Effective mass along ∇x from the ground state's density, in a simple cubic lattice with space group P23

In the infinite continuum, H = −∇² + (∇²√ρ)/√ρ has ground state √ρ, where

ρ = 1 − 0.35 C₁ − 0.1 C₂
C₁ = sin x sin y sin z
C₂ = cos(2x + y) + cos(2x − y) + cyclic

For small k along ∇x the lowest band is φ|k|². Bound φ = m/m*, which is also a mean-field condensate's superfluid fraction at this density. “+ cyclic” adds the two images, under x → y → z → x, of all the terms before it in its sum.

Bounds are rounded outwards (lower ones down, upper ones up). Percentages come from the printed numbers.

For periodic u, the state √ρ exp(iκ(x + u)) has energy κ²J, where J = ⟨ρ|∇(x + u)|²⟩ is a mean over the cell. The best u is exact to order κ², so φ = min J. Subdividing the cell proves 0.39 ≤ ρ ≤ 1.61, so φ ≥ 0.39. By Cauchy–Schwarz, any conserved current also gives a lower bound. A uniform one gives φ ≥ 1/⟨1/ρ⟩ ≥ 0.95, and straight streamlines (Leggett) the mean of each line's harmonic mean, φ ≥ 0.96. At fixed x, ρ averages to 1, so no u(x) improves on φ ≤ 1.

Any u has a residual r = ∇·ρ∇(x + u), and correcting it would lower J by exactly ⟨r (−∇·ρ∇)⁻¹ r⟩. Replacing ρ there by its extremes puts the minimum between J − R/0.39 and J − R/1.61, where R = ⟨r (−∇²)⁻¹ r⟩. These 24 waves are needed, with −∇²f = tf:

wave | t | mean square
f₁ = cos x sin y sin z | 3 | 1/8
f₂ = sin 2x cos y | 5 | 1/4
f₃ = sin x cos 2z | 5 | 1/4
f₄ = sin y sin z | 2 | 1/4
f₅ = sin 2x | 4 | 1/2
f₆ = cos 2x sin y sin z | 6 | 1/8
f₇ = sin 2x cos y cos z | 6 | 1/8
f₈ = cos x sin 2y sin z | 6 | 1/8
f₉ = sin x cos 2y cos z | 6 | 1/8
f₁₀ = cos x sin y sin 2z | 6 | 1/8
f₁₁ = sin x cos y cos 2z | 6 | 1/8
f₁₂ = sin 2x cos 2y | 8 | 1/4
f₁₃ = sin 2x cos 2z | 8 | 1/4
f₁₄ = sin y sin 3z | 10 | 1/4
f₁₅ = sin 2x cos 2y cos 2z | 12 | 1/8
f₁₆ = cos 3x sin 2y sin z | 14 | 1/8
f₁₇ = sin 3x cos y cos 2z | 14 | 1/8
f₁₈ = sin 2x cos 3y cos z | 14 | 1/8
f₁₉ = cos 2x sin y sin 3z | 14 | 1/8
f₂₀ = cos x sin 3y sin 2z | 14 | 1/8
f₂₁ = sin x cos 2y cos 3z | 14 | 1/8
f₂₂ = sin 4x | 16 | 1/2
f₂₃ = sin 4x cos 2y | 20 | 1/4
f₂₄ = sin 2x cos 4z | 20 | 1/4

∇x·∇C₁ = f₁ and ∇x·∇C₂ = −4 f₂ − 2 f₃. So u = 0 has r = −0.35 f₁ + 0.4 f₂ + 0.2 f₃ and R = 0.35²×(1/8)/3 + 0.4²×(1/4)/5 + 0.2²×(1/4)/5 ≈ 0.01510, giving 0.961 ≤ φ ≤ 0.991. Next vary u in f₁, f₂ and f₃.

−∇·(C₁∇f₁) = (1/4) f₅ − (1/2) f₁₂ − (1/2) f₁₃ + (3/4) f₁₅
−∇·(C₂∇f₁) = −f₆ + f₈ − f₁₀ + 2 f₁₄ + 3 f₁₆ + 3 f₁₉ + 3 f₂₀
−∇·(C₁∇f₂) = f₈ − 2 f₁₆
−∇·(C₂∇f₂) = 3 f₇ + 3 f₁₁ + 7 f₁₇ + 7 f₁₈ + 4 f₂₂ + 5 f₂₃
−∇·(C₁∇f₃) = −(1/2) f₄ + f₆ + (3/2) f₁₄ − 2 f₁₉
−∇·(C₂∇f₃) = f₅ + 3 f₉ − 3 f₁₁ + 7 f₁₇ + 7 f₂₁ + 5 f₂₄

With coefficients c₁, c₂ and c₃, J = 1 + 0.0875 c₁ − 0.2 c₂ − 0.1 c₃ + 0.375 c₁² + 1.25 c₂² + 1.25 c₃². Near its minimum, u = −0.12 f₁ + 0.08 f₂ + 0.04 f₃ has J ≈ 0.984900 and
r = 0.01 f₁ − 0.007 f₄ − 0.0065 f₅ + 0.026 f₆ + 0.024 f₇ + 0.016 f₈ + 0.012 f₉ + 0.012 f₁₀ + 0.012 f₁₁ + 0.021 f₁₂ + 0.021 f₁₃ − 0.003 f₁₄ − 0.0315 f₁₅ − 0.092 f₁₆ + 0.084 f₁₇ + 0.056 f₁₈ − 0.064 f₁₉ − 0.036 f₂₀ + 0.028 f₂₁ + 0.032 f₂₂ + 0.04 f₂₃ + 0.02 f₂₄.
Then R ≈ 0.000373 (its largest parts being 20% from f₁₆, 17% from f₁₇ and 9.8% from f₁₉), so 0.98394 ≤ φ ≤ 0.98467. The best u has the symmetry of ∇x·∇ρ, and all such waves up to a cutoff give:

symmetrized waves in u | J ≤ | φ ≥ | φ ≤ | width/(1 − φ) | time
13 with t ≤ 5 | 0.98489 | 0.98398 | 0.98467 | 4.5% | 1 ms
29 with t ≤ 9 | 0.98482 | 0.98407 | 0.98464 | 3.7% | 7 ms
74 with t ≤ 17 | 0.984548 | 0.984453 | 0.984525 | 0.46% | 2 ms
170 with t ≤ 29 | 0.9845116 | 0.9845037 | 0.9845097 | 0.039% | 11 ms
384 with t ≤ 51 | 0.98450833 | 0.98450793 | 0.98450823 | 0.0019% | 22 ms

So 1.01573554 ≤ m*/m ≤ 1.01573586. Second order in ρ − 1 gives 1 − 0.01510, which is provably too high, by about 2.5% of 1 − φ.

Changing the modulation gives:

ρ | second order | certified φ
1 − 0.175 C₁ − 0.05 C₂ | 0.9962 | [0.9962, 0.9963]
1 − 0.1 C₂ | 0.9900 | [0.9898, 0.9899]
1 − 0.35 C₁ | 0.9949 | [0.9948, 0.9949]